Which orbitals give the best lower bound from a few operators: two C–N π bonds and one unpaired electron of the radical cation of hydrogen isocyanide with its C–N bond stretched to 1.30 Å

CHN⁺, the radical cation of hydrogen isocyanide (SMILES [C-]#[NH+]), with its C–N bond stretched from 1.13 to 1.30 Å. It lies along z. We keep 5 electrons in 5 atom-centred combinations of ROHF/6-31G orbitals of the doublet, and freeze the other 8. They are 1 = px(C), 2 = px(N), 3 = py(C), 4 = py(N), 5 = sp(C).

Let a_p and b_p remove an up and a down electron from orbital p, and E_pq = a_p†a_q + b_p†b_q. Then H = Σ h_pq E_pq + ½ Σ (pq|rs) (E_pq E_rs − δ_qr E_ps) is defined by these rounded integrals, with h_pq = h_qp and (pq|rs) = (qp|rs) = (rs|pq). Any others are set to zero. That can drop small repulsion integrals, apart from their mean field, which we add to h. With that and the rounding, this H is only a model of the active space. Energies are in millihartree.
h11 = −2429, h22 = −2646, h33 = −2429, h44 = −2646, h55 = −2573, h12 = −117, h34 = −117
(11|11) = 634, (11|22) = 344, (11|33) = 568, (11|44) = 337, (11|55) = 581, (22|22) = 737, (22|33) = 337, (22|44) = 661, (22|55) = 314, (33|33) = 634, (33|44) = 344, (33|55) = 581, (44|44) = 737, (44|55) = 314, (55|55) = 693
(12|12) = 4, (13|13) = 33, (15|15) = 77, (24|24) = 38, (25|25) = 6, (34|34) = 4, (35|35) = 77, (45|45) = 6
(11|12) = −5, (11|34) = −5, (22|12) = −13, (22|34) = −11, (33|12) = −5, (33|34) = −5, (44|12) = −11, (44|34) = −13, (55|12) = −13, (55|34) = −13
(12|34) = 3, (13|24) = 4, (15|25) = −8, (35|45) = −8

E₀ is the lowest energy of this finite-basis H for 5 electrons with total spin 1/2. ⟨H⟩ is linear in the moments γ_pq = ⟨E_pq⟩ and Γ(pq|rs) = ⟨E_pq E_rs⟩ − δ_qr γ_ps, the spin-free one- and two-electron reduced density matrices (RDMs). As H is real, we can take the state to be real, with γ_pq = γ_qp and Γ(pq|rs) = Γ(rs|pq) = Γ(qp|sr). Minimizing ⟨H⟩ over all values of the moments that meet a chosen set of necessary conditions is a semidefinite program, and gives a lower bound (the variational 2-RDM method, or bootstrap).

Our operators are the excitations E_pq, the triplet excitations M_pq = √6 b_p†a_q, the singlet pairs S_pq = b_q a_p + b_p a_q, the triplet pairs T_pq = √6 a_q a_p, the hole pairs S† and T†, and c_p = √2 a_p and c†. The square roots only clear fractions. Averaging a state over all directions of its spin leaves γ and Γ unchanged, so we always do so, for trial states too. Then γ and Γ determine the averages of our operators' products. Normal ordering gives
⟨E_pq†E_rs⟩ = δ_pr γ_qs + Γ(qp|rs)
⟨M_pq†M_rs⟩ = 3δ_pr γ_qs − Γ(qp|rs) − 2Γ(qs|rp)
⟨S_pq†S_rs⟩ = Γ(pr|qs) + Γ(ps|qr)
⟨T_pq†T_rs⟩ = Γ(pr|qs) − Γ(ps|qr)
For holes, add 2δ_pq w_rs + 2δ_rs w_pq − δ_ps w_rq − δ_rq w_ps to each Γ(pq|rs), where w = δ − γ.

The N-representability conditions that we impose are:
- Sum rules, two for the number of electrons and one for the total spin: Σ γ_pp = 5, Σ_r Γ(pq|rr) = 4γ_pq and Σ Γ(pq|qp) = −4.
- Box bounds: 0 ≤ γ_pp ≤ 2, 0 ≤ Γ(pp|qq) ≤ 4, and any other γ is within ±1 and Γ within ±2.
- ⟨A†A⟩ ≥ 0 for each single operator A above.
- The square O†O has ⟨O†O⟩ ≥ 0 for every real combination O of the operators in a chosen basis, so that their moment matrix ⟨A†B⟩ is positive semidefinite. It has a block for each type of operator, and the constant 1 counts as type E. Complete blocks give the P (S, T), Q (S†, T†) and G (E, M) conditions.

This H is small enough to diagonalize, so we do that first. To make a trial state, we take the main kets of the exact lowest state, and optimize and round their amplitudes. This trial state, which we don't normalize, gives an upper bound. In its kets, pq creates the singlet pair a_p†b_q† + a_q†b_p†, pp creates a_p†b_p†, and a lone p creates a_p†.
ψ = 20|12 44 5⟩ + 20|22 34 5⟩ + 15|12 34 5⟩ + 12|11 44 5⟩ + 12|22 33 5⟩ + 11|22 44 5⟩ + 6|11 34 5⟩ + 6|12 33 5⟩ + 4|15 44 2⟩ + 4|22 35 4⟩ + 3|14 25 3⟩ + 3|23 45 1⟩ + |11 33 5⟩
Its energy is U ≈ −8913.975, and its correlation energy, counted from the determinant of its most occupied natural orbitals, is 115. The orbitals hold 0.77, 1.23, 0.77, 1.23 and 1.00 electrons. By the gap we mean U minus the lower bound, and by a gain or loss a rise or fall of the lower bound. We also solve with complete blocks beforehand, and use that bound and E₀ to judge our progress and decide when to stop.

We start with these operators in the basis:
Complete blocks: S, T
The bound is then −9417.

A complete block is the same condition in any orbitals, but a few operators are not, and nor are the box bounds. We add up to 17 operators in these orbitals, and then start again in localized orbitals that span the same space. To set that budget, we made a first run in each set of orbitals, not shown here. Each could go past 12 operators while its gap was still large, but had to stop once it had 24 or more. They added 25 and 17 respectively. We took the smallest number, but at least 12. At each step we look for single operators or small groups that would rule out the current minimizer, and shortlist them, mainly by cheap estimates that use ψ. We try each candidate by solving again, and keep the one that raises the bound most per operator. Those that we show or work through are picked afterwards: the winner, and a sample that favours large gains and violations. Choices are made before rounding, and ties or very near ties are broken arbitrarily. Gains, losses and computed bounds follow from the rounded gaps, so a very small gain or loss shows as zero. Moments, matrix entries, weights and other diagnostics are each rounded from unrounded values, so they can disagree in the last digits, or show as zero when small. Numbers are computed in floating point unless they are called proved. Proved bounds are rounded outwards, and the windows between them come from the printed numbers, as do percentages. By the minimizer we mean the optimal moments, taken near their analytic centre if they aren't unique.

The dual solution is a certificate: it writes ⟨H⟩ as the bound plus nonnegative terms, such as weighted squares. A term's slack is its value in ψ, so the slacks add up to the gap and show where the bound, or ψ, falls short. In a tight certificate, an operator's square can therefore have a large weight only if the operator nearly annihilates ψ. A certificate's split into squares isn't unique, so squares that we quote in different places can come from different splits. If a square averages to −v at the minimizer, forcing it up to zero should raise the bound by about kv²/2, where k is its stiffness. A new operator often gains more than that, since it allows other squares too. One extra solve gives the stiffness of every square: 1/k = gᵀ(∇²Φ)⁻¹g, where g is the gradient of that average with respect to the independent moments, and Φ = −μ Σ log det is the interior-point solver's barrier, summed over the blocks and scalar inequalities, at the central path's point with μ = gap/200.

Step 1. The gap is 503. We try 22 candidates, and show 9.
Slack in each block or other part of the certificate, leaving out any that rounds to zero: single operators 172, S 163, T 168.
Terms with most slack, taking at most one from each block: the square of T24 − 0.14 T14 − 0.14 T23 − 0.09 T13 with weight 105 has 142; the square of T24† with weight 134 has 109.
(a) The minimizer has Γ(13|24) = −0.82 (0.00 in ψ; coefficient 8 in ⟨H⟩, counting every term with this moment) and Γ(14|23) = −0.82 (0.00 in ψ; coefficient 0 in ⟨H⟩). For A = M23, B = M41 and C = M31,
⟨A†A⟩ = 3γ33 − 2Γ(22|33) − Γ(23|32) = 0.57
⟨A†B⟩ = −2Γ(13|24) − Γ(14|23) = 2.47, ⟨B†B⟩ = 3γ11 − 2Γ(11|44) − Γ(14|41) = 0.57
⟨A†C⟩ = −3Γ(13|23) = 1.21, ⟨B†C⟩ = −2Γ(11|34) − Γ(13|41) = −1.41, ⟨C†C⟩ = 3γ11 − 2Γ(11|33) − Γ(13|31) = 1.82
So O = A − B − 0.6C has ⟨O†O⟩ = −6.3, against 0.72 in ψ.
Adding M23, M31 and M41 would give the enlarged matrix the lowest eigenvalue −2.7, whose eigenvector's square has stiffness 5.8, which suggests a gain of 21. They gain 4.
(b) The minimizer has Γ(22|44) = 0.18 (1.42 in ψ), Γ(22|55) = 1.64 (1.23 in ψ), Γ(44|55) = 1.64 (1.23 in ψ), γ22 = 1.04, γ44 = 1.04, γ55 = 1.07, Γ(22|22) = 0.09, Γ(44|44) = 0.09 and Γ(55|55) = 0.13. For O = E55 − 0.7 E22 − 0.7 E44,
⟨O†O⟩ = [γ55 + Γ(55|55)] + 0.49[γ22 + Γ(22|22)] + 0.49[γ44 + Γ(44|44)] − 1.4Γ(22|55) − 1.4Γ(44|55) + 0.98Γ(22|44) = 1.20 + 0.55 + 0.55 − 2.30 − 2.30 + 0.18 = −2.12, against 0.74 in ψ.
Adding E22, E44 and E55 would give eigenvalue −1.1 and stiffness 340, so we expect 206. They gain 84.
(c) The minimizer has Γ(12|22) = 0.28 (0.57 in ψ; coefficient −26 in ⟨H⟩), γ11 = 0.92, γ12 = 0.76, Γ(11|22) = 0.86 and Γ(12|21) = 0.86. For O = S22† + 0.4 S12†,
⟨O†O⟩ = [4 − 4γ22 + 2Γ(22|22)] + 0.16[2 − γ11 − γ22 + Γ(11|22) + Γ(12|21)] + 0.8[2Γ(12|22) − 2γ12] = 0.02 + 0.28 − 0.77 = −0.47, against 0.036 in ψ.
Adding S12† and S22† would give eigenvalue −0.43 and stiffness 190, so we expect 18. They gain 18.
Gains from other candidates: E22, E33, E44 and E55 → 134; E22 and E55 → 1; M23 and M41 → 3; S23† and S24† → 11; T13† and T24† → 19; T23† and T24† → 37.
We keep E22, E33, E44 and E55. To see why E55 and E22 go together, note that E55|22 34 5⟩ = 0.5 E22|22 34 5⟩. So this ket of ψ is annihilated by E55 − 0.5 E22. Its square averages to 0.23 in ψ, against 1.0 for E55 alone. The new certificate has E22 in the square of E22 − 0.91 E55 − 0.65 E33 + 0.56 E44, with weight 65.

Step 2. The gap is 369. We try 22 candidates, and show 10.
(a) The minimizer has Γ(13|24) = −0.65 (0.00 in ψ; coefficient 8 in ⟨H⟩), Γ(11|44) = 2.20 (1.05 in ψ), Γ(14|23) = −0.57 (0.00 in ψ; coefficient 0 in ⟨H⟩), γ11 = 1.10, γ33 = 0.82, Γ(14|41) = −1.10, Γ(22|33) = 1.27 and Γ(23|32) = −0.58. For O = M41 − 0.9 M23,
⟨O†O⟩ = [3γ11 − 2Γ(11|44) − Γ(14|41)] + 0.81[3γ33 − 2Γ(22|33) − Γ(23|32)] + 1.8[2Γ(13|24) + Γ(14|23)] = 0.00 + 0.41 − 3.37 = −2.96, against 1.1 in ψ.
Adding M23 and M41 would give eigenvalue −1.6 and stiffness 12, so we expect 15. They gain 8.
(b) The minimizer has Γ(22|44) = 0.50 (1.42 in ψ), γ22 = 1.15, γ44 = 1.10, Γ(22|22) = 0.30 and Γ(44|44) = 0.20. For O = E44 + 0.9 E22 − 1.8,
⟨O†O⟩ = [γ44 + Γ(44|44)] + 0.81[γ22 + Γ(22|22)] + 3.24 + 1.8Γ(22|44) − 3.6γ44 − 3.24γ22 = 1.30 + 1.17 + 3.24 + 0.90 − 3.96 − 3.73 = −1.08, against 0.68 in ψ.
Adding the constant would give eigenvalue −0.29 and stiffness 6400, so we expect 269. It gains 171.
(c) The minimizer has Γ(22|44) = 0.50 (1.42 in ψ) and Γ(24|42) = −0.25 (−0.80 in ψ; coefficient 38 in ⟨H⟩). For A = T24† and B = T13†,
⟨A†A⟩ = 6 − 3γ22 − 3γ44 + Γ(22|44) − Γ(24|42) = 0
⟨A†B⟩ = Γ(12|34) − Γ(14|32) = 0.68, ⟨B†B⟩ = 6 − 3γ11 − 3γ33 + Γ(11|33) − Γ(13|31) = 0.84
So O = A − 0.6B has ⟨O†O⟩ = −0.51, against 0.60 in ψ.
Adding T13† and T24† would give eigenvalue −0.38 and stiffness 390, so we expect 28. They gain 24.
Gains from other candidates: E11 → 171; E34 → 16; E43 → 14; M23, M31 and M41 → 14; S12†, S34† and S44† → 35; S22†, S34† and S44† → 36; T15† and T25† → 8.
We keep the constant.

Step 3. The gap is 198.4. We try 22 candidates, and show 9.
Slack by part: single operators 3, E 93, S 61, T 41.
Terms with most slack: the square of E22 + E44 − 0.1 E55 − 2.34 with weight 218 has 93; the square of S22 + S44 + 0.4 S55 + 0.25 S11 + … with weight 13 has 34; the square of T24 − 0.88 T13 − 0.35 T14 − 0.35 T23 with weight 22 has 25.
(a) The minimizer has Γ(22|22) = 0.44 (0.61 in ψ) and Γ(22|33) = 1.12 (1.05 in ψ). For A = E22, B = E33 and C = E21,
⟨A†A⟩ = γ22 + Γ(22|22) = 1.66
⟨A†B⟩ = Γ(22|33) = 1.12, ⟨B†B⟩ = γ33 + Γ(33|33) = 0.92
⟨A†C⟩ = γ12 + Γ(12|22) = 1.48, ⟨B†C⟩ = Γ(12|33) = 0.58, ⟨C†C⟩ = γ11 + Γ(12|21) = 1.56
So O = A − 0.7B − 0.6C has ⟨O†O⟩ = −0.18, against 0.12 in ψ.
Adding E21 would give eigenvalue −0.14 and stiffness 2000, so we expect 20. It gains 36.5.
(b) The minimizer has Γ(24|24) = −0.44 (0.00 in ψ; coefficient 38 in ⟨H⟩) and Γ(23|24) = −0.58 (0.00 in ψ; coefficient 0 in ⟨H⟩). For A = S22†, B = S44† and C = S34†,
⟨A†A⟩ = 4 − 4γ22 + 2Γ(22|22) = 0
⟨A†B⟩ = 2Γ(24|24) = −0.88, ⟨B†B⟩ = 4 − 4γ44 + 2Γ(44|44) = 0
⟨A†C⟩ = 2Γ(23|24) = −1.17, ⟨B†C⟩ = −2γ34 + 2Γ(34|44) = −0.63, ⟨C†C⟩ = 2 − γ33 − γ44 + Γ(33|44) + Γ(34|43) = 1.56
So O = A + 0.9B + 0.6C has ⟨O†O⟩ = −3.1, against 0.35 in ψ.
Adding S22†, S34† and S44† would give eigenvalue −1.4 and stiffness 73, so we expect 72. They gain 24.7.
(c) The minimizer has Γ(13|24) = −0.78 (0.00 in ψ; coefficient 8 in ⟨H⟩), Γ(14|23) = −0.78 (0.00 in ψ; coefficient 0 in ⟨H⟩), γ11 = 0.78, γ33 = 0.78, Γ(11|44) = 1.12, Γ(14|41) = −0.41, Γ(22|33) = 1.12 and Γ(23|32) = −0.41. For O = M23 − M41,
⟨O†O⟩ = [3γ33 − 2Γ(22|33) − Γ(23|32)] + [3γ11 − 2Γ(11|44) − Γ(14|41)] + 2[2Γ(13|24) + Γ(14|23)] = 0.51 + 0.51 − 4.68 = −3.66, against 1.2 in ψ.
Adding M23 and M41 would give eigenvalue −1.8 and stiffness 25, so we expect 41. They gain 13.1.
Gains from other candidates: E12 → 15.8; E43 → 36.5; M14, M23 and M41 → 15.0; M14, M24 and M42 → 11.5; M23, M32 and M41 → 15.0; S22† and S34† → 10.5.
We keep E21, which moves an electron from px(C) to px(N). The operator E21 − 0.8 E22 takes an electron from the antibonding combination of px(C) and px(N), φ1 − 0.8φ2 (where φ_p is orbital p), which holds only 0.12 electrons. So its square averages to only 0.24 in ψ, against 1.3 for E21 alone. The new certificate has E21 in the square of E22 + 0.78 E44 − 0.23 E21 − 1.75 + …, with weight 246.

Step 4. The gap is 161.9. We try 22 candidates.
The off-diagonal moments that lower the minimizer's energy most, relative to ψ, are Γ(15|51) = −0.77 (−0.54 in ψ; coefficient 77 in ⟨H⟩), Γ(24|24) = −0.40 (0.00 in ψ; coefficient 38 in ⟨H⟩), γ34 = 0.90 (0.85 in ψ; coefficient −234 in ⟨H⟩) and Γ(35|53) = −0.69 (−0.54 in ψ; coefficient 77 in ⟨H⟩).
As a check, we then solve for each operator not yet in block E, with these gains: E11 → 0.0; E12 → 29.5; E13 → 0.0; E14 → 0.0; E15 → 0.0; E23 → 0.0; E24 → 0.0; E25 → 0.0; E31 → 0.0; E32 → 0.0; E34 → 14.5; E35 → 0.0; E41 → 0.0; E42 → 0.0; E43 → 23.1; E45 → 0.0; E51 → 0.0; E52 → 0.0; E53 → 0.0; E54 → 0.0.
The best of these is also the best of our candidates. We keep E12, which moves an electron from px(N) to px(C). The new certificate has E12 in the square of E22 + 0.81 E44 + 0.19 E12 − 2.13 + …, with weight 289, and its cross terms with E12 supply −229 of the coefficient −234 of γ12 in ⟨H⟩.

Step 5. The gap is 132.4. We try 22 candidates, and show 6.
Slack by part: single operators 10, E 33, S 57, T 32.
Terms with most slack: the square of S44 + 0.76 S22 + 0.44 S11 + 0.38 S55 + … with weight 15 has 34; the square of E22 + 0.9 E44 − 0.29 E21 − 2.11 + … with weight 259 has 32; the square of T13 − 0.92 T24 + 0.66 T23 − 0.14 T14 with weight 14 has 15.
add | lowest eigenvector of the enlarged matrix | eigenvalue −v | eigenvector's square in ψ | k | kv²/2 | gain
E43 | 0.7 E44 − 0.5 E55 − 0.4 E43 + 0.2 E22 + … | −0.15 | 0.085 | 1000 | 11 | 24.2
M13, M23, M42 | 0.7 M23 − 0.6 M42 + 0.5 M13 | −1.4 | 0.68 | 18 | 18 | 8.5
M23, M32, M41 | 0.7 M41 − 0.7 M23 + 0.4 M32 | −1.5 | 0.41 | 13 | 15 | 6.4
M23, M32, M42 | 0.7 M23 − 0.6 M42 − 0.5 M32 | −1.5 | 0.38 | 17 | 19 | 10.8
S22†, S34†, S44† | 0.7 S22† + 0.6 S44† + 0.4 S34† | −1.4 | 0.15 | 79 | 77 | 23.9
S22†, S44† | 0.7 S44† + 0.7 S22† | −0.79 | 0.28 | 150 | 47 | 17.3
We keep E43, which moves an electron from py(C) to py(N). The operator E43 − 0.8 E44 takes an electron from the antibonding combination of py(C) and py(N), φ3 − 0.8φ4, which holds only 0.12 electrons. So its square averages to only 0.24 in ψ, against 1.3 for E43 alone. The new certificate has E43 in the square of E44 + 0.96 E22 − 0.21 E43 − 2.22 + …, with weight 290.

In tables, O combines the new operators, and perhaps some already in the basis, so that its square has a negative average at the minimizer.

Steps 6 to 10, showing only what we keep:
step | gap | add | O | ⟨O†O⟩ | in ψ | gain
6 | 108.2 | E34 | E44 − 0.9 E33 − 0.9 E55 + 0.8 E34 | −0.59 | 0.52 | 27.7
7 | 80.5 | S22†, S44† | S22† + S44† | −1.6 | 0.57 | 14.3
8 | 66.2 | S12† | S22† + S44† + 0.7 S12† | −1.2 | 0.39 | 5.6
9 | 60.6 | S34† | S22† + 0.9 S44† + 0.7 S34† | −0.87 | 0.41 | 3.7
10 | 56.9 | S11†, S33†, S55† | S55† + 0.5 S11† + 0.5 S12† + 0.1 S33† | −1.0 | 0.04 | 7.4

With 16 operators added, the bound is −8963.5 and the gap is 49.5. We stop here, because our budget has room for only 1 more operator, and we find no candidate that fits.

The sum-of-squares certificate for the conditions that we chose, rounded to rational numbers and verified in exact arithmetic, proves E₀ ≥ −8963.6. These are some of its main squares:
weight | operator | slack
321 | E22 + 0.91 E44 − 0.25 E21 − 2.35 + … | 8
25 | T14 − 0.43 T13 − 0.35 T23 − 0.28 T24 | 2
22 | T23 − 0.67 T13 − 0.42 T24 | 1
The operator T14 − 1.3 T13 takes an electron from the antibonding combination of py(N) and py(C), φ4 − 1.3φ3, which holds only 0.12 electrons. So its square averages to only 0.28 in ψ, against 1.5 for T14 alone.

With the trial state, we have proved −8963.6 ≤ E₀ ≤ −8913.9, a window of 49.7, or 43% of ψ's correlation energy. Our earlier diagonalization gave E₀ ≈ −8917.1, so the lower bound is off by 46.5 and the upper by 3.2.

Now take localized orbitals. In terms of the first set of orbitals χ, they are:
1 = πx(C–N) ≈ 0.60χ1 + 0.80χ2
2 = πy(C–N) ≈ 0.60χ3 + 0.80χ4
3 = sp(C) ≈ χ5
4 = πx*(C–N) ≈ 0.80χ1 − 0.60χ2
5 = πy*(C–N) ≈ 0.80χ3 − 0.60χ4
The integrals are rounded afresh, so E₀ may change a little:
h11 = −2680, h22 = −2680, h33 = −2573, h44 = −2395, h55 = −2395, h14 = 72, h25 = 72
(11|11) = 527, (11|22) = 485, (11|33) = 398, (11|44) = 499, (11|55) = 464, (22|22) = 527, (22|33) = 398, (22|44) = 464, (22|55) = 499, (33|33) = 693, (33|44) = 497, (33|55) = 497, (44|44) = 532, (44|55) = 490, (55|55) = 532
(12|12) = 21, (13|13) = 24, (14|14) = 160, (15|15) = 15, (23|23) = 24, (24|24) = 15, (25|25) = 160, (34|34) = 59, (35|35) = 59, (45|45) = 21
(11|14) = −69, (11|25) = −58, (22|14) = −58, (22|25) = −69, (33|14) = 124, (33|25) = 124, (44|14) = 14, (44|25) = 9, (55|14) = 9, (55|25) = 14
(12|15) = −5, (12|24) = −5, (12|45) = 18, (13|34) = 32, (14|25) = 130, (15|24) = 15, (15|45) = 3, (23|35) = 32, (24|45) = 3

As before, we first diagonalize H, solve with complete blocks, and make a trial state:
ψ = 50|11 22 3⟩ − 9|11 55 3⟩ − 9|22 44 3⟩ − 7|11 23 5⟩ − 7|13 22 4⟩ + 3|12 45 3⟩ − 3|14 25 3⟩ + 3|44 55 3⟩ − 2|11 25 3⟩ − 2|14 22 3⟩ − 2|34 55 1⟩ − 2|35 44 2⟩
Its energy is U ≈ −8914.417, and its correlation energy, counted from its first ket, is 117. The orbitals hold 1.87, 1.87, 1.00, 0.13 and 0.13 electrons.

With the same starting basis, the bound is −9680.

Step 1. The gap is 766. We try 22 candidates, and show 11.
Slack by part: single operators 1, S 262, T 503.
Terms with most slack: the square of T45 + 0.76 T12 − 0.52 T15 + 0.52 T24 with weight 64 has 184; the square of S14 + S25 − 0.94 S44 − 0.94 S55 + … with weight 21 has 86.
(a) The minimizer has Γ(14|25) = −1.68 (−0.32 in ψ; coefficient 260 in ⟨H⟩), Γ(25|33) = −0.85 (0.02 in ψ; coefficient 248 in ⟨H⟩), Γ(14|33) = −0.85 (0.02 in ψ; coefficient 248 in ⟨H⟩), γ11 = 1.48, γ33 = 1, γ55 = 0.52, Γ(14|41) = 0.06, Γ(25|52) = 0.06 and Γ(33|33) = 0. For O = E25 + 0.8 E41 + 0.7 E33,
⟨O†O⟩ = [γ55 + Γ(25|52)] + 0.64[γ11 + Γ(14|41)] + 0.49[γ33 + Γ(33|33)] + 1.6Γ(14|25) + 1.4Γ(25|33) + 1.12Γ(14|33) = 0.58 + 0.99 + 0.49 − 2.69 − 1.19 − 0.95 = −2.77, against 1.4 in ψ.
Adding E25, E33 and E41 would give eigenvalue −1.3 and stiffness 230, so we expect 194. They gain 136.
(b) The minimizer has Γ(14|25) = −1.68 (−0.32 in ψ; coefficient 260 in ⟨H⟩) and Γ(25|33) = −0.85 (0.02 in ψ; coefficient 248 in ⟨H⟩). For A = E25, B = E33, C = E41 and D = E11,
⟨A†A⟩ = γ55 + Γ(25|52) = 0.58
⟨A†B⟩ = Γ(25|33) = −0.85, ⟨B†B⟩ = γ33 + Γ(33|33) = 1
⟨A†C⟩ = Γ(14|25) = −1.68, ⟨B†C⟩ = Γ(14|33) = −0.85, ⟨C†C⟩ = γ11 + Γ(14|41) = 1.53
⟨A†D⟩ = Γ(11|25) = 0.59, ⟨B†D⟩ = Γ(11|33) = 1.52, ⟨C†D⟩ = Γ(11|14) = 0.27, ⟨D†D⟩ = γ11 + Γ(11|11) = 2.74
So O = A + 0.8B + 0.8C − 0.5D has ⟨O†O⟩ = −4.3, against 0.84 in ψ.
Adding E11, E25, E33 and E41 would give eigenvalue −1.7 and stiffness 170, so we expect 246. They gain 202.
Gains from other candidates: E12 and E21 → 8; E12, E21 and E24 → 8; E25 and E41 → 14; M12, M15 and M21 → 10; M12 and M21 → 9; S11† and S22† → 7; T12† and T15† → 4; T12†, T15†, T24† and T45† → 165; T12† and T24† → 4.
We keep E11, E25, E33 and E41. Note that E33|11 22 3⟩ = 0.5 E11|11 22 3⟩. So this ket of ψ is annihilated by E33 − 0.5 E11. Its square averages to 0.050 in ψ, against 1.0 for E33 alone. The new certificate has E11 in the square of E33 + 0.81 E41 + 0.8 E25 − 0.26 E11, with weight 72, and its cross terms with E11 supply −30 of the coefficient −116 of Γ(11|25) in ⟨H⟩.

Step 2. The gap is 564. We try 22 candidates.
Slack by part: single operators 21, E 162, S 242, T 139.
Terms with most slack: the square of E25 + 0.98 E33 + 0.85 E41 − 0.15 E11 with weight 108 has 159; the square of S22 + 0.78 S55 − 0.75 S25 + 0.35 S11 + … with weight 41 has 118.
Off the diagonal, the energy is lowered most by Γ(14|52) = −1.15 (0.11 in ψ; coefficient 260 in ⟨H⟩), Γ(14|33) = −0.69 (0.02 in ψ; coefficient 248 in ⟨H⟩), Γ(14|22) = 1.43 (0.07 in ψ; coefficient −116 in ⟨H⟩) and Γ(25|33) = −0.48 (0.02 in ψ; coefficient 248 in ⟨H⟩).
As a check, we then solve for each operator not yet in block E, with these gains: the constant → 52; E12 → 0; E13 → 0; E14 → 264; E15 → 0; E21 → 0; E22 → 99; E23 → 0; E24 → 0; E31 → 0; E32 → 0; E34 → 0; E35 → 0; E42 → 0; E43 → 0; E44 → 1; E45 → 0; E51 → 0; E52 → 108; E53 → 0; E54 → 0; E55 → 1.
The best of these is also the best of our candidates. We keep E14, which moves an electron from πx*(C–N) to πx(C–N). The new certificate has E14 in the square of E25 + 0.71 E14 + 0.61 E33 + 0.53 E41 + …, with weight 164, and its cross terms with E14 supply 232 of the coefficient 260 of Γ(14|52) in ⟨H⟩.

Step 3. The gap is 300. We try 22 candidates, and show 12.
Slack by part: single operators 18, E 46, S 150, T 86.
Terms with most slack: the square of S22 − 0.89 S25 + 0.84 S55 + 0.15 S11 + … with weight 37 has 97; the square of T24 + 0.84 T12 + 0.8 T45 + 0.52 T15 with weight 18 has 61.
(a) The minimizer has Γ(22|25) = 0.67 (0.04 in ψ; coefficient −138 in ⟨H⟩), Γ(22|22) = 1.22 (1.80 in ψ), γ25 = −0.27 (0.02 in ψ; coefficient 144 in ⟨H⟩), γ22 = 1.61, γ55 = 0.39, Γ(22|55) = 0.39 and Γ(25|52) = 0.39. For O = S22† − 0.8 S25†,
⟨O†O⟩ = [4 − 4γ22 + 2Γ(22|22)] + 0.64[2 − γ22 − γ55 + Γ(22|55) + Γ(25|52)] − 1.6[2Γ(22|25) − 2γ25] = 0.00 + 0.50 − 3.01 = −2.51, against 0.13 in ψ.
Adding S22† and S25† would give eigenvalue −1.5 and stiffness 77, so we expect 87. They gain 60.
(b) The minimizer has γ33 = 1.34 (1.00 in ψ) and Γ(13|31) = −1.34 (−0.90 in ψ; coefficient 24 in ⟨H⟩). For A = S13† and B = S34†,
⟨A†A⟩ = 2 − γ11 − γ33 + Γ(11|33) + Γ(13|31) = 0
⟨A†B⟩ = −γ14 + Γ(13|34) + Γ(14|33) = −0.49, ⟨B†B⟩ = 2 − γ33 − γ44 + Γ(33|44) + Γ(34|43) = 0.53
So O = A + 0.6B has ⟨O†O⟩ = −0.40, against 0.15 in ψ.
Adding S13† and S34† would give eigenvalue −0.29 and stiffness 220, so we expect 9. They gain 8.
(c) The minimizer has Γ(25|33) = −0.61 (0.02 in ψ; coefficient 248 in ⟨H⟩) and Γ(22|25) = 0.67 (0.04 in ψ; coefficient −138 in ⟨H⟩). For A = E25, B = E33, C = E22 and D = E41,
⟨A†A⟩ = γ55 + Γ(25|52) = 0.78
⟨A†B⟩ = Γ(25|33) = −0.61, ⟨B†B⟩ = γ33 + Γ(33|33) = 2.02
⟨A†C⟩ = γ25 + Γ(22|25) = 0.40, ⟨B†C⟩ = Γ(22|33) = 2.32, ⟨C†C⟩ = γ22 + Γ(22|22) = 2.83
⟨A†D⟩ = Γ(14|25) = −0.82, ⟨B†D⟩ = Γ(14|33) = 0.03, ⟨C†D⟩ = Γ(14|22) = 0.92, ⟨D†D⟩ = γ11 + Γ(14|41) = 1.46
So O = A + B − 0.9C + 0.7D has ⟨O†O⟩ = −2.6, against 1.1 in ψ.
Adding E22 would give eigenvalue −1.1 and stiffness 180, so we expect 109. It gains 112.
Gains from other candidates: E22 and E52 → 206; E44 → 6; E52 → 101; M22 and M25 → 34; M22 and M55 → 24; M25 and M52 → 26; S22†, S25† and S33† → 64; S22† and S55† → 13; T12†, T24† and T45† → 10.
We keep E22, which counts the electrons in πy(C–N). Note that E33|11 22 3⟩ = 0.5 E22|11 22 3⟩. So this ket of ψ is annihilated by E33 − 0.5 E22. Its square averages to 0.050 in ψ, against 1.0 for E33 alone. The new certificate has E22 in the square of E25 + 0.73 E33 + 0.46 E41 + 0.4 E14 − 0.33 E22 + …, with weight 140, and its cross terms with E22 supply −79 of the coefficient −116 of Γ(14|22) in ⟨H⟩.

Steps 4 to 9, showing only what we keep:
step | gap | add | O | ⟨O†O⟩ | in ψ | gain
4 | 188.0 | E52 | E14 + 0.8 E25 + 0.7 E52 + 0.4 E41 | −1.2 | 0.37 | 93.8
5 | 94.2 | 1 | E14 − 0.4 E11 + 0.3 E41 + 0.2 E52 + 0.7 | −0.067 | 0.065 | 11.6
6 | 82.6 | S11†, S22† | S11† + S22† | −5.8 | 0.27 | 13.7
7 | 68.9 | S33† | S11† + S33† | −2.2 | 0.13 | 5.8
8 | 63.1 | S14†, S25†, S44†, S55† | S11† − 0.5 S25† − 0.2 S14† + 0.2 S44† + 0.1 S55† | −0.48 | 0.064 | 17.4
9 | 45.7 | S12†, S45† | S12† + 0.3 S45† | −0.20 | 0.027 | 4.9

With 17 operators added, the bound is −8955.2 and the gap is 40.8.

The sum-of-squares certificate for the conditions that we chose, rounded to rational numbers and verified in exact arithmetic, proves E₀ ≥ −8955.3. These are some of its main squares:
weight | operator | slack
177 | E14 + 0.56 E25 + 0.34 E33 + 0.44 + … | 5.8
123 | E25 + 0.22 E33 + 0.21 E52 + 0.28 + … | 2.3
77 | S34 + 0.41 S13 | 5.0
Note that E25|11 55 3⟩ = E52|11 22 3⟩. These kets have amplitudes −9 and 50 in ψ, so they cancel in E25 + 0.18 E52. Its square averages to 0.065 in ψ, against 0.13 for E25 alone.

With the trial state, we have proved −8955.3 ≤ E₀ ≤ −8914.4, a window of 40.9, or 35% of ψ's correlation energy. Our earlier diagonalization gave E₀ ≈ −8915.7, so the lower bound is off by 39.6 and the upper by 1.3.

Each set of orbitals has its own trial state, and complete blocks would leave them gaps of 22.84 and 20.93. So to compare them, we give how far each gap is above that:
operators added, at most | atom-centred orbitals | localized orbitals
0 | 480 | 745
3 | 480 | 745
7 | 109.6 | 73.3
10 | 57.7 | 48.0
14 | 34.1 | 42.2
17 | 26.7 | 19.9
The search in atom-centred orbitals stopped at 16 operators, so its column can't improve beyond that.